Counting the bound states of a sech-type well in four-dimensional hyperbolic space

A particle in four-dimensional hyperbolic space of curvature −1 has H = −∇² + V with V = −12 sech²r + sech⁴r − 4 sech⁶r (ħ²/2m = 1), where r is the distance from a fixed point. How many levels E₀ < E₁ < … lie below the continuum among radial states? Also enclose the highest of them.

Bounds are rounded outwards (lower ones down, upper ones up). Gaps and percentages come from the rounded numbers as printed.

All levels below are those among radial states. Here ∇²ψ = ψ″ + 3ψ′ coth r, with weight sinh³r. Put y = sech²r ∈ (0, 1], so that y′ = −2y tanh r, tanh²r = 1 − y and V = −12y + y² − 4y³. The continuum starts at 9/4, which is also the min–max value of any level that doesn't exist.

The Pöschl–Teller potential V₀ = −63y/4 has levels eₙ = 9/4 − (2 − 2n)² for n < 1, and a continuum from 9/4. Since
  V − V₀ = 15y/4 + y² − 4y³ = y(1 − y)(3 + 4y) + 3y/4 ≥ 0
min–max gives E₁ ≥ 9/4. So there is at most one level among radial states.

The state ψ = (sech r)^a has ⟨yⁿ⁺¹⟩/⟨yⁿ⟩ = (2a + 2n − 3)/(2a + 2n + 1), and kinetic energy 4a²/(2a + 1). So ⟨H⟩ = 4a²/(2a + 1) − 12(2a − 3)/(2a + 1) + (2a − 1)(2a − 3)/((2a + 1)(2a + 3)) − 4(2a − 1)(2a − 3)/((2a + 3)(2a + 5)), which has a minimum near a = 3.26, and a = 10/3 gives E₀ ≤ 400/69 − 132/23 + 187/667 − 748/1015 < −0.398. That is below 9/4, so the count among radial states is exactly one.

For real W(r), integrating ‖ψ′ + Wψ‖² by parts gives H = A†A + U, with A = d/dr + W and U = V + div W − W², where div W = W′ + 3W coth r. As A†A ≥ 0, E₀ ≥ inf U, and a number lies under U if the difference can be written with no negative term. With W = (a + by²) tanh r, U = 3a − a² + (a² + a − 12)y + (−2ab − b + 1)y² + (2ab + 5b − 4)y³ − b²y⁴ + b²y⁵, and inf U is largest near a = 3.15 and b = 0.568. For W = (63/20 + 3y²/5) tanh r,
  div W = 189/20 + 63y/20 − 3y²/5 + 3y³ and W² = 3969/400 − 3969y/400 + 189y²/50 − 189y³/50 + 9y⁴/25 − 9y⁵/25
  U = −189/400 + 429y/400 − 169y²/50 + 139y³/50 − 9y⁴/25 + 9y⁵/25
  U + 19/40 = (9/25)y³(y − 1/2)² + (2197/825)y(y − 33/52)² + 89y³/3300 + 1/400 ≥ 0
so E₀ ≥ −19/40 = −0.475.

So −0.475 ≤ E₀ ≤ −0.398, a gap of 2.9% of its binding energy (2.66). Numerically (uncertified) E₀ ≈ −0.4060. On the same scale the lower bound misses it by 2.6%, and the upper by 0.30%.